Local energies of the plaquette Ising ladder in a transverse field

Each cell n ∈ ℤ has two spins ½, with Pauli matrices (Xₙ, Yₙ, Zₙ) and (X′ₙ, Y′ₙ, Z′ₙ), and

H = Σₙ [−ZₙZ′ₙZₙ₊₁Z′ₙ₊₁ − ZₙZₙ₊₁ − Z′ₙZ′ₙ₊₁ − Xₙ − X′ₙ].

Bound the ground-state energy per cell, e, by Barta's inequality with Jastrow functions.

Bounds are rounded outwards (lower ones down, upper ones and ⟨H⟩ up), but a fraction's decimal after ≈ is rounded to the nearest. Gaps come from the printed bounds.

No off-diagonal element in the z basis is positive. The ground state is then nonnegative, so for any ψ > 0, e is an average of the local energy Hψ/ψ per cell over configurations, and at least its minimum. A pattern lists the sites in the order 1, 1′, 2, … and repeats.

For ψ = 1 the local energy is −5 on ↑↑, −1 on ↑↑↑↓ and −7/3 on ↑↑↑↑↑↓, and a search of all patterns finds nothing lower than −5.

For ψ = Πₙ u^((1/2) (ZₙZₙ₊₁ + Z′ₙZ′ₙ₊₁)), lowering Zₙ multiplies ψ by u^(−Zₙ₋₁ − Zₙ₊₁); lowering Z′ₙ, by u^(−Z′ₙ₋₁ − Z′ₙ₊₁) (with the values before the move).

pattern | local energy | at u = 3/2
↑↑ | −3 − 2u⁻² | −3.8889
↑↑↑↓ | 1 − u⁻² − u² | −1.6944
↑↑↓↓ | 1 − 2u² | −3.5000
↑↑↑↑↑↓ | −1 − u⁻² − (1/3)u² | −2.1944
↑↑↑↑↓↓ | −5/3 − (2/3)u² | −3.1667

Each piece of the local energy depends on at most five consecutive spins, so a configuration is a path through overlapping words, and the lowest is a cycle. The table shows a few, including the lowest from a search of them all, the pattern ↑↑, so e ≥ −35/9 ≈ −3.8889.

For ψ = Πₙ u^((1/2) (ZₙZₙ₊₁ + Z′ₙZ′ₙ₊₁)) v^((1/2) (ZₙZₙ₊₂ + Z′ₙZ′ₙ₊₂)), lowering Zₙ multiplies ψ by u^(−Zₙ₋₁ − Zₙ₊₁) v^(−Zₙ₋₂ − Zₙ₊₂); lowering Z′ₙ, by u^(−Z′ₙ₋₁ − Z′ₙ₊₁) v^(−Z′ₙ₋₂ − Z′ₙ₊₂).

pattern | local energy | at u = 3/2, v = 8/7
↑↑ | −3 − 2u⁻²v⁻² | −3.6806
↑↑↑↓ | 1 − u⁻²v⁻² − u²v⁻² | −1.0629
↑↑↓↓ | 1 − 2u²v⁻² | −2.4453
↑↑↑↑↑↓ | −1 − u⁻²v⁻² − (1/3)u²v² | −2.3199
↑↑↑↑↓↓ | −5/3 − (2/3)u²v² | −3.6259
↑↑↑↑↓↓↓↓ | −1 − 2v² | −3.6122

With words of nine spins, the search finds no cycle below the pattern ↑↑, so e ≥ −265/72 ≈ −3.6806.

A matrix-product state of bond dimension 16 gives e ≤ −3.261. Each row below optimizes one factor for every product of z components of its type and of even degree. Distances count places in the order above. The factors printed above were simplified, so a row of the same type can do better. A gap is the distance to −3.261 as a fraction of |e| ≈ 3.261.

products | factors | e ≥ | gap | some lowest patterns | ⟨H⟩ in ψ | time
pairs, distance ≤ 1 | 2 | −5 | 53% | ↑↑, ↓↑ | −1.99999 | 0.01 s
pairs, distance ≤ 2 | 4 | −3.829 | 17% | ↑↑, ↓↑, ↑↑↓↓ | −2.656 | 0.01 s
pairs, distance ≤ 3 | 6 | −3.829 | 17% | ↑↑, ↓↑, ↑↑↓↓ | −2.656 | 0.01 s
pairs, distance ≤ 4 | 8 | −3.667 | 12% | ↑↑, ↓↑, ↑↑↑↑↓↓ | −2.757 | 0.05 s
pairs, distance ≤ 5 | 10 | −3.667 | 12% | ↑↑, ↓↑, ↑↑↑↑↓↓ | −2.757 | 0.04 s
pairs, distance ≤ 6 | 12 | −3.627 | 11% | ↑↑, ↓↑, ↑↑↑↑↑↑↓↓ | not computed | 0.3 s
degree ≤ 4, distance ≤ 3 | 8 | −3.494 | 7.1% | ↑↑, ↑↓, ↓↑ | −2.831 | 0.02 s
degree ≤ 4, distance ≤ 4 | 16 | −3.325 | 2.0% | ↑↑, ↑↓, ↓↑ | −3.023 | 0.1 s

So local energies and that state give −3.325 ≤ e ≤ −3.261. The lower bound comes from the optimized factors of the row “degree ≤ 4, distance ≤ 4”, by a separate certificate that is not printed. For comparison, locally translation-invariant density matrices on seven spins give e ≥ −3.302 (0.3 s), a gap of 0.041, which is 1.6 times narrower than the 0.064 of local energies. Altogether, with those density matrices, −3.302 ≤ e ≤ −3.261.